The mean radius and contact density of a donor with a central-cell attraction, for l = 0

One particle moves in the 3D continuum with H = −½∇² + V, where V = −1/r − exp(−3r)/r. Its lowest state with angular momentum l = 0 is ψ, with energy E₀. Enclose the mean radius ⟨r⟩ and the contact density 2π|ψ(0)|², using trial functions that are exp(−κr) times a polynomial of n terms. Bounds are rounded outwards. Widths are taken from the printed bounds; other table entries, intermediate steps and diagnostics use unrounded values.

The bound τ is rounded up, except where it multiplies another number. The table's energies E and the margin after “within” are rounded up too.

The exponential is at most 1, so V ≥ −2/r, and the second l = 0 level is at least that Coulomb problem's, β = −1/2.

Take the radial trial function φ = g = exp(−7r/4). Averages over the density g²r² are [rᵏ exp(−μr)] = (343/16)(k + 2)!/(7/2 + μ)^(k + 3). Hφ = hg, with h = 3/(4r) − 49/32 − exp(−3r)/r. So E = [h] = 21/16 − 49/32 − 343/676 = −3927/5408 ≈ −0.72615, and [h²] = 441/128 − 1029/256 + 2401/1024 − 1029/208 + 16807/10816 + 343/152 = 2084215/3288064 ≈ 0.633873, which before rounding leaves the variance σ² ≈ 0.10658. By Temple and Eckart, φ's angle to ψ has tan θ ≤ τ = σ/(β − E) = 0.32647/0.22615 ≈ 1.444.

A small angle alone does not bound an unbounded A. But expanding ⟨ψ|A|φ⟩ about either state shows that their means differ by at most τ(Δ + Δ_ψ), where Δ and Δ_ψ are the standard deviations of A in φ and ψ. For A = r, φ has ⟨A⟩ = 6/7 ≈ 0.8571 and ⟨A²⟩ = 48/49, so Δ = 0.4949. The gap limits ψ's spread: Aψ's excited part has the energy ½⟨A′²⟩, so Δ_ψ² ≤ ⟨A′²⟩/(2(β − E)) ≤ 1.487². So ⟨A⟩ ≤ 0.8571 + 1.444×(0.4949 + 1.487) ≈ 3.719. From below, A ≥ 0 is enough (Weinhold): ⟨A⟩ ≥ ⟨ψ|A|φ⟩²/0.8571 ≥ (0.8571 − 1.444×0.4949)²/(0.8571(1 + τ²)) ≈ 0.007706.

Schwinger's identity gives 2π|ψ(0)|² = ⟨V′⟩, so take A = V′ = 1/r² + (1/r² + 3/r) exp(−3r), which lies between 0 and 2/r² ≤ 16T by Hardy's inequality. For l = 0, the kinetic energy T obeys T/2 − 2/r ≥ −4, so T ≤ 2(H + 4). The error δ = φ − ψ cos θ has ‖δ‖² ≤ τ²/(1 + τ²) = 0.676 and, by Temple, ⟨δ|H − E₀|δ⟩ = E − E₀ ≤ σ²/(β − E) = 0.4714. So ⟨δ|T|δ⟩ ≤ 2(0.471 + 0.676×3.274) ≈ 5.37. In φ, ⟨A⟩ = 7399/676 ≈ 10.95, and since √⟨A⟩ is a norm, cos θ √⟨A⟩ in ψ is within 9.27 of 3.308. That gives [0, 488] for 2π|ψ(0)|².

Each row takes the round κ with the least τ, in a range set by a numerical estimate of ⟨r⟩, with round coefficients up to n = 2 and Ritz vectors beyond, all evaluated in exact rationals. The times leave out the search:
n | κ | ms | E | σ | τ | ⟨r⟩ in φ | in ψ | ⟨V′⟩ in φ | in ψ
1 | 7/4 | 0.5 | −0.726146 | 0.326 | 1.45 | 0.8571 | [0.00, 3.72] | 10.95 | [0, 488]
2 | no smaller τ found | – | – | – | – | – | – | – | –
3 | 2 | 2 | −0.757453 | 0.0455 | 0.177 | 1.033 | [0.80, 1.39] | 8.622 | [1.1, 23.6]
4 | no smaller τ found | – | – | – | – | – | – | – | –
6 | 2 | 6 | −0.758190 | 0.0231 | 0.0896 | 1.052 | [0.93, 1.24] | 8.517 | [3.8, 15.1]
8 | 9/4 | 11 | −0.758194 | 0.00471 | 0.0183 | 1.052 | [1.028, 1.090] | 8.521 | [7.43, 9.69]
12 | 7/3 | 20 | −0.758195 | 0.000231 | 0.000895 | 1.0521 | [1.0509, 1.0540] | 8.522 | [8.46, 8.58]

The last intervals are 0.29% and 1.4% of their middles wide. Finite differences (uncertified) give ⟨r⟩ = 1.052 and 2π|ψ(0)|² = 8.522, and the rest of the spectrum from −0.149, so β keeps 42% of the gap. The worked φ's true tan θ is 0.18, against 1.5. For ⟨r⟩, the true Δ_ψ is 0.647, against the last row's bound of 1.40. The worked φ's own value at the origin would give 10.72, and its ⟨V′⟩ is 10.95.